Ground state of a quantum graph with two independent loops and three Dirichlet ends

The wires are AB, BE, DF, DG, FL, HI, IK, KL, HO, LO of length 1; AC, AD, BM, FH, IJ, KM, MO of length 2. On each, the Hamiltonian is −d²/dx². At an end marked O, ψ = 0. At the vertices A to M, ψ is continuous and its outgoing slopes add up to zero. Bound the lowest level λ₁.

Bounds are rounded outwards (lower ones down, upper ones up), and the tabulated energies are rounded up. Gaps come from the printed bounds.

The total length is 24, and cutting AC, BE, DG or IJ would isolate a part from O, so rearrangement onto an interval with one free end gives λ₁ ≥ π²/2304 ≥ 0.00428.

The torsion function w solves −w″ = 1. Its vertex values, named after the vertices, obey Σ(own − neighbour's)/ℓ = Σℓ/2, summed over a vertex's wires, of lengths ℓ:

4A − 2B − C − D = 5
−2A + 5B − 2E − M = 4
−A + C = 2
−A + 5D − 2F − 2G = 4
−2B + 2E = 1
−2D + 5F − H − 2L = 4
−2D + 2G = 1
−F + 5H − 2I = 4
−2H + 5I − J − 2K = 4
−I + J = 2
−2I + 5K − 2L − M = 4
−2F − 2K + 6L = 3
−B − K + 3M = 6

So (A, B, C, D, E, F, G, H, I, J, K, L, M) = (2651, 2482, 2899, 2121, 2544, 1546, 2183, 940, 1329, 1577, 1346, 1026, 1524)/124.

wire | ℓ | w, with x from the first end | maximum | ∫w | ∫w²
AB | 1 | 2651/124 − 107x/124 − x²/2 | 21.38 at A | 20.781 | 432.00
AC | 2 | 2651/124 + 2x − x²/2 | 23.38 at C | 45.425 | 1032.41
AD | 2 | 2651/124 − 141x/124 − x²/2 | 21.38 at A | 39.151 | 769.47
BE | 1 | 1241/62 + x − x²/2 | 636/31 at E | 20.349 | 414.12
BM | 2 | 1241/62 − 355x/124 − x²/2 | 20.02 at B | 32.973 | 553.61
DF | 1 | 2121/124 − 513x/124 − x²/2 | 17.10 at D | 14.870 | 222.90
DG | 1 | 2121/124 + x − x²/2 | 17.60 at G | 17.438 | 304.11
FH | 2 | 773/62 − 179x/124 − x²/2 | 12.47 at F | 20.715 | 218.58
FL | 1 | 773/62 − 229x/62 − x²/2 | 12.47 at F | 10.454 | 110.76
HI | 1 | 235/31 + 451x/124 − x²/2 | 10.72 at I | 9.233 | 86.06
IJ | 2 | 1329/124 + 2x − x²/2 | 12.72 at J | 24.102 | 291.17
IK | 1 | 1329/124 + 79x/124 − x²/2 | 10.92 at x = 79/124 | 10.870 | 118.15
KL | 1 | 673/62 − 129x/62 − x²/2 | 10.85 at K | 9.648 | 93.64
KM | 2 | 673/62 + 213x/124 − x²/2 | 12.33 at x = 213/124 | 23.812 | 283.89
HO | 1 | 235/31 − 439x/62 − x²/2 | 235/31 at H | 3.874 | 19.80
LO | 1 | 513/62 − 241x/31 − x²/2 | 8.274 at L | 4.220 | 23.52
MO | 2 | 381/31 − 319x/62 − x²/2 | 381/31 at M | 12.957 | 109.16

For a positive function, the least value of −w″/w is a lower bound (Barta), so λ₁ ≥ 1/max w ≥ 0.04277. As a trial state, w gives λ₁ ≤ ∫w/∫w² ≈ 320.87/5083.4, at most 0.06313.

Grounding one more vertex (ψ = 0 there) gives a lowest level of at most λ₂. The new torsion function peaks at 9.269 for A, 9.411 for B, 11.05 for C, 11.26 for D, 12.06 for E, 15.19 for F, 15.58 for G, 20.26 for H, 19.81 for I, 21.91 for J, 18.28 for K, 18.62 for L and 15.43 for M. With A grounded it has B = 598/173, C = 2, D = 967/173, E = 1369/346, F = 1018/173, G = 2107/346, H = 845/173, I = 2515/346, J = 3207/346, K = 1151/173, L = 1619/346, M = 929/173 and peaks at J, so Barta gives λ₂ ≥ 0.107.

The energy of w is 320.87/5083.4 ≈ 0.06312, and its variance is 24/5083.4 − 0.06312² ≈ 0.000737. Temple's bound is 0.06312 − 0.000737/(0.107 − 0.06312), so λ₁ ≥ 0.04632, above Barta's 0.04277. Each further step solves −v″ = w and replaces w by v. The table gives its energy and variance, and Temple's bound both with λ₂ ≥ 0.107 and with λ₂ ≥ 0.202, which an exact count of levels proves.

step | upper | variance | lower, with 0.107 | with 0.202 | smaller gap/upper | time so far
1 | 0.063122 | 0.000737 | 0.04632 | 0.05781 | 8.4% | <1 ms
2 | 0.060772 | 3.03×10⁻⁵ | 0.06011 | 0.06055 | 0.37% | 3 ms
3 | 0.060585 | 2.6×10⁻⁶ | 0.060528 | 0.060566 | 0.031% | 5 ms
4 | 0.0605680 | 2.3×10⁻⁷ | 0.0605630 | 0.0605663 | 0.0028% | 9 ms